Three neutrons in the 0i13/2 shell with an attraction in J = 10 pairs alone: bounds on the lowest I = 21/2 level

Three neutrons occupy one j = 13/2 orbit, a finite basis of 14 states. In MeV,
H = −n₁₀,
where n_J counts the pairs of angular momentum J = 0, 2, …, 12. The lowest level thus has as many J = 10 pairs as its quantum numbers permit. Bound E, the lowest of the two levels with total spin I = 21/2.

Bounds are rounded outwards (lower ones down, upper ones up). Gaps and percentages come from the printed numbers.

⟨H⟩ depends only on the mean n_J ≥ 0, so minimizing it under any conditions that every state obeys bounds E from below. There are 3·2/2 = 3 pairs, so E ≥ 3·(−1) = −3. Written as a sum over pairs, I² fixes X = 6 n₂ + 20 n₄ + 42 n₆ + 72 n₈ + 110 n₁₀ + 156 n₁₂ at I(I + 1) + 3·1·j(j + 1) = 483/4 + 585/4 = 267. These sum rules give −2.43, at n₀ ≈ 0.573 and n₁₀ ≈ 2.43.

The square of the rank-k multipole operator (k = 2, …, 13) can't be negative. Recoupled into pairs, it is G_k = 3 + 2 Σ R_k(J) n_J ≥ 0, with R_k(J) = −14{13/2 13/2 J; 13/2 13/2 k} (a 6j symbol). With v particles unpaired (the seniority), the quasi-spin Casimir gives n₀ = (3 − v)(13 − v)/28. Only v = 3 occurs here, so n₀ = 0.

Of these 13 inequalities the minimum violates one. Each step imposes the violated one that raises the bound most. Bounds come from the unrounded minima.
1. Imposing n₀ ≤ 0 gives E ≥ −2.40, at n₂ ≈ 0.606 and n₁₀ ≈ 2.39.
Now all 13 hold. The linear program's multipliers give a certificate, in which no term after the first is negative in this sector. Using Σ n_J = 3,
H = −249/104 + (7/52) n₄ + (9/26) n₆ + (33/52) n₈ + (75/52) n₁₂ + (3/52) (−n₀) − (1/104) (X − 267) ≥ −249/104.
Leaving out one group at a time, the linear program falls to −2.43 without seniority, and can spare the even-rank G_k or the odd-rank G_k.

Trial states in this sector bound E from above. One of greatest G₂, with n_J ≈ 0, 0, 0.93, 0.01, 0.60, 0.49, 0.97, gives E ≤ −0.49. The best I = 21/2 vector in 7 determinants (5 ms), with n_J ≈ 0, 0, 0.42, 0.25, 0.30, 1.96, 0.07, gives E ≤ −1.95. The best vector's excess of 0.45 MeV over −2.40 comes from the certificate's terms (multiplier times value in the unrounded state), led by (33/52)·0.297 for n₈ (42%), (75/52)·0.0743 for n₁₂ (24%), (9/26)·0.249 for n₆ (19%) and (7/52)·0.425 for n₄ (13%). The other 2% is rounding.

For O of the form a†a†a† (T1) or a†a†a (T2), the three-body terms of O†O + OO† ≥ 0 cancel, which leaves 34 matrix conditions on the n_J, of size ≤ 7. Step 1 violates three, above all T2 at rank 5/2. That one implies 104 n₀ + 42 n₂ + 193 n₄ + 50 n₆ + 122 n₈ − 21 n₁₀ + 49 n₁₂ ≥ 0, where step 1 has −25, and this cut alone gives −2.38. With all 34, a minimum (uncertified) has n_J ≈ 0, 0.46, 0.17, 0.00, 0.00, 2.37, 0.00.
conditions | E ≥ | gap | time
sum rules | −2.43 | 38% | <1 ms
linear program | −2.40 | 36% | 1 ms
+ T1 | −2.40 | 36% | 20 ms
+ T2 | −2.38 | 34% | 60 ms
Gaps to the upper bound are shares of the 1.26 MeV of binding below −0.69, the mean energy of all states. So −2.38 ≤ E ≤ −1.95 MeV, with the lower bound from the T2 row, whose own certificate isn't printed.

Nearby spins have these numbers of levels, two lower bounds and upper bound.
I | levels | linear program | + T1, T2 | E ≤
13/2 | 2 | −1.76 | −1.68 | −1.21
15/2 | 2 | −1.85 | −1.83 | −0.55
17/2 | 2 | −2.01 | −2.00 | −1.72
19/2 | 1 | −2.20 | −2.18 | −0.03
21/2 | 2 | −2.40 | −2.38 | −1.95
23/2 | 1 | −2.62 | −2.58 | −0.46
25/2 | 1 | −2.86 | −2.54 | −0.76
27/2 | 1 | −2.74 | −2.31 | −1.88
The ground state lies at or below −1.95. Run on all 15 possible spins, listed or not, the linear program leaves 17/2 ≤ I ≤ 29/2 for it, the least bound among the rest being −1.85 at I = 15/2. Adding T1 and T2 excludes no more.